Quantum Max Cut on a polyhedron of 12 triangles and 3 quadrilaterals, with weights

On 11 qubits, hᵢⱼ = (1 − SWAPᵢⱼ)/2 projects on a singlet. Bound the top eigenvalue λ of Σ w hᵢⱼ over the 24 edges:
w = 3 on 3–8, 4–6, 4–7, 7–8, 7–11, 9–11
w = 2 on 2–3, 3–4, 5–6, 6–11, 8–9, 9–10
w = 1 on 1–2, 1–5, 1–10, 2–4, 2–8, 3–7, 4–5, 5–11, 6–7, 7–9, 8–10, 10–11

Bounds are rounded outwards (lower ones down, upper ones up). Percentages come from the printed bounds, and the share of λ that the matching achieves is rounded down.

Any state's score bounds λ from below. A maximum cut, {1,4,8,11} | {2,3,5,6,7,9,10}, misses 2–3, 3–7, 5–6, 6–7, 7–9, 9–10, and scores 33/2 as a product state. Singlets on the matching 1–2, 3–8, 4–6, 7–11, 9–10 leave 1/4 on the other edges, and score 12 + 30/4 = 19.5.

From above, a star of d edges has Σh ≤ (d+1)/2, so the positive parts of 2⟨h⟩ − 1 form a fractional matching. Its dual, yᵢ + yⱼ ≥ w with y = 2 on {3,6,7,9} and 1 on {1,4,8,11} (0 elsewhere), gives λ ≤ (42 + 12)/2 = 27.

Squares of Hermitian operators are nonnegative, and expand by h² = h and {hᵢⱼ, hᵢₖ} = (hᵢⱼ + hᵢₖ − hⱼₖ)/2. Images are under the 3 symmetries generated by (2 5 10)(3 6 9)(4 11 8).
  (2 − (h₁,₂ + h₁,₅ + h₁,₁₀))² = 4 − 2(h₁,₂ + h₁,₅ + h₁,₁₀) − 0.5(h₂,₅ + h₂,₁₀ + h₅,₁₀), weight 114
  (5 − 3(h₂,₃ + h₃,₈) − 2h₃,₄)² = 25 − 13.5(h₂,₃ + h₃,₈) − 10h₃,₄ − 3(h₂,₄ + h₄,₈) − 4.5h₂,₈, weight 12, 3 images
  (7 − h₂,₄ − 3h₃,₄ − 4(h₄,₆ + h₄,₇))² = 49 − 7.5h₂,₄ − 19.5h₃,₄ − 24(h₄,₆ + h₄,₇) − 1.5h₂,₃ − 2(h₂,₆ + h₂,₇) − 6(h₃,₆ + h₃,₇) − 8h₆,₇, weight 12, 3 images
  (2 − (h₄,₇ + h₇,₈ + h₇,₁₁))² = 4 − 2(h₄,₇ + h₇,₈ + h₇,₁₁) − 0.5(h₄,₈ + h₄,₁₁ + h₈,₁₁), weight 168
  (3 − 2(h₂,₃ + h₂,₄ + h₃,₄))² = 9 − 6(h₂,₃ + h₂,₄ + h₃,₄), weight 17, 3 images
  (3 − 2(h₂,₃ + h₂,₈ + h₃,₈))² = 9 − 6(h₂,₃ + h₂,₈ + h₃,₈), weight 29, 3 images
  (3 − 2(h₃,₇ + h₃,₈ + h₇,₈))² = 9 − 6(h₃,₇ + h₃,₈ + h₇,₈), weight 10, 3 images
The weighted sum is ≥ 0, with constant 114×4 + 3×12×25 + 3×12×49 + 168×4 + 3×17×9 + 3×29×9 + 3×10×9 = 5304. Dropping non-edges, each coefficient of −h should reach 228w:
  1–2, 1–5, 1–10: 114×2 = 228
  2–3, 5–6, 9–10: 12×13.5 + 12×1.5 + 17×6 + 29×6 = 456
  2–4, 5–11, 8–10: 12×3 + 12×7.5 + 17×6 = 228
  2–8, 4–5, 10–11: 12×4.5 + 29×6 = 228
  3–4, 6–11, 8–9: 12×10 + 12×19.5 + 17×6 = 456
  3–7, 6–7, 7–9: 12×6 + 12×8 + 10×6 = 228
  3–8, 4–6, 9–11: 12×13.5 + 12×24 + 29×6 + 10×6 = 684
  4–7, 7–8, 7–11: 12×24 + 168×2 + 10×6 = 684
So λ ≤ 5304/228 < 23.2632.

Diagonalization certifies 21.86666 ≤ λ ≤ 21.86667. Measured from the lower end, the stars are 23% off and these squares 6.4%. At level k of a hierarchy, a semidefinite program finds the best sum of squares of degree-k polynomials in Paulis or swaps:
  Pauli level 1 (19 moments): λ ≤ 29.7579, 36% off
  swap level 1 (349 moments, 0.1 s): λ ≤ 22.4137, 2.5% off
  Pauli level 2 (349 moments, 0.4 s): λ ≤ 22.0530, 0.85% off
  swap level 1 plus products of two edges (2434 moments, 34 s): λ ≤ 21.86667, <0.001% off

Uncertified ⟨h⟩ at swap level 1 (in brackets, the top eigenstate), for one edge of each symmetry class: 0.65 (0.65) on 1–2, 0.61 (0.59) on 2–3, 0.23 (0.15) on 2–4, 0.16 (0.13) on 2–8, 0.55 (0.55) on 3–4, 0.10 (0.08) on 3–7, 0.69 (0.68) on 3–8, 0.64 (0.65) on 4–7. The relaxation puts 17.578 on the 55 pairs within {1…11}, where a total spin ≥ 1/2 allows (11 − 1)(11 + 3)/8 = 17.5. That constraint alone gives 22.4013, closing 2% of the gap.

Total spin 11/2 scores 0. For each lower total spin S, the top eigenvalue, and its bound from swap level 1 with ⟨hS²⟩ = S(S+1)⟨h⟩ imposed:
  S = 9/2, irrep [10,1], dimension 11 − 1 = 10: x/2 ≈ 8.439, where x⁴ − 38x³ + 485x² − 2380x + 3564 = 0; bound 8.439
  S = 7/2, irrep [9,2], dimension 55 − 11 = 44: 14.377; bound 14.590
  S = 5/2, irrep [8,3], dimension 165 − 55 = 110: 18.662; bound 18.851
  S = 3/2, irrep [7,4], dimension 330 − 165 = 165: 20.805; bound 21.215
  S = 1/2, irrep [6,5], dimension 462 − 330 = 132: 21.867; bound 22.387
Only S = 1/2 has a bound reaching λ.

By the printed squares alone, the matching achieves 19.5/23.2632 ≥ 83.8% of λ.